Three different atoms in a one-dimensional trap

Atoms A, B and C of masses 1, 6 and 1 move on a continuous line, each in a harmonic trap with ħ = ω = 1. Pairs repel by gδ(x − x′), with g(AB) = 0.5, g(AC) = 0.5 and g(BC) = 5. E is the lowest level of odd parity of the internal motion, without the centre of mass's ½.

Bounds are rounded outwards (lower ones down, upper ones up). Gaps come from the printed numbers.

In mass-scaled coordinates this is a plane oscillator, where a pair of reduced mass μ makes a δ line of strength γ = g√μ: 0.5√(6/7) = 0.46291 for AB, 0.5√(1/2) = 0.35355 for AC and 5√(6/7) = 4.6291 for BC. Each ordering fills a wedge of angle φ, with cos²φ = (6/7) × (1/2)/1² = 3/7 (49.11°) for BAC, cos²φ = (6/7) × (6/7)/6² = 1/49 (81.79°) for ABC and cos²φ = (1/2) × (6/7)/1² = 3/7 (49.11°) for ACB. Free levels are 2, 2, 4, 4, 4, 4, 6, 6, …, and hard cores on all three pairs give 1 + 180°/81.79° in ABC, so 2 ≤ E ≤ 3.201.

In the free states with (1, 0) and (0, 1) quanta along and across AB, √π V = 0.46291 × [[1, 0], [0, 0]] + 0.35355 × [[3/7, 0.4949], [0.4949, 4/7]] + 4.6291 × [[1/49, −0.1414], [−0.1414, 48/49]] ≈ [[0.709, −0.480], [−0.480, 4.737]], with eigenvalues 0.653 and 4.793, so first order estimates 2 + 0.653/√π = 2.368.

Weinstein weakens each line by letting it act on only n Hermite modes. With G their free resolvent, each negative eigenvalue of 1/γ + G(ε) is a level lifted above ε. Take ε = 2.31 and the mode x exp(−x²/2), which leaves 0.81 for the motion across. On one line G = Γ(−0.155)/2Γ(0.345) = −1.3945. Between lines whose directions differ by θ, √π G = Σⱼ C(2j, j) 4⁻ʲ cos²ʲ⁻¹θ (cos²θ − 2j sin²θ)/(2j + 2 − ε):
AB and AC, θ = 49.11°: √(3/7) × [−1/0.31 − (5/14)/1.69 − (117/392)/3.69 − (135/784)/5.69 − 0.0892/7.69 + …], so the whole series gives G = −1.3176
AB and BC, θ = 81.79°: √(1/49) × [−1/0.31 − (95/98)/1.69 − (573/19208)/3.69 − 0.000762/5.69 − 1.82×10⁻⁵/7.69 + …], so G = −0.3069
AC and BC, θ = 180° − 49.11°: −√(3/7) × [−1/0.31 − (5/14)/1.69 − (117/392)/3.69 − (135/784)/5.69 − 0.0892/7.69 + …], so G = 1.3176.
On AB, AC and BC, 1/γ + G = [[2.1602 − 1.3945, −1.3176, −0.3069], [−1.3176, 2.8284 − 1.3945, 1.3176], [−0.3069, 1.3176, 0.2160 − 1.3945]], with eigenvalues −1.75, −0.071 and 2.84. Of two free levels under 2.31, none can stay, so E ≥ 2.31. At 2.36, [[1.025, −1.155, −0.272], [−1.155, 1.693, 1.155], [−0.272, 1.155, −0.919]] lifts one of two, too few.

Rayleigh–Ritz with polynomials in each wedge's polar coordinates gives upper bounds. Gaps are relative to the shift from 2, about 0.319.
n | trial functions | lower | upper | gap | time
1 | 6 | 2.318 | 2.341 | 7.2% | 0.12 s
2 | 18 | 2.31933 | 2.31985 | 0.16% | 0.13 s
4 | 60 | 2.319406 | 2.319420 | 0.0044% | 0.16 s
8 | 126 | 2.3194161 | 2.3194182 | 0.00066% | 0.24 s
16 | 270 | 2.31941778 | 2.31941813 | 0.00011% | 0.50 s
So 2.31941778 ≤ E ≤ 2.31941813. Eight modes give 2.087 without AB (whose trial ⟨V⟩ is 0.193), 2.212 without AC (whose trial ⟨V⟩ is 0.077) and 2.064 without BC (whose trial ⟨V⟩ is 0.003).

The same methods enclose the other low levels of this symmetry.
level | free | bounds (lower at n = 8) | all cores hard
second | 2 | [2.914324, 2.914343] | 1 + 180°/49.11° ≈ 4.665 in BAC
third | 4 | [4.140005, 4.140006] | 1 + 180°/49.11° ≈ 4.665 in ACB
fourth | 4 | [4.285836, 4.285843] | 3 + 180°/81.79° ≈ 5.201 in ABC
fifth | 4 | [4.775192, 4.775204] | 1 + 360°/81.79° ≈ 5.402 in ABC
sixth | 4 | [4.871956, 4.872008] | 3 + 180°/49.11° ≈ 6.665 in BAC

Scaling all couplings:
g(AB), g(AC), g(BC) | lower at n = 16 | upper
0.05, 0.05, 0.5 | 2.0363074 | 2.0363075
0.25, 0.25, 2.5 | 2.1715864 | 2.1715866
1, 1, 10 | 2.5511872 | 2.5511886
5, 5, 50 | 3.0477388 | 3.0477432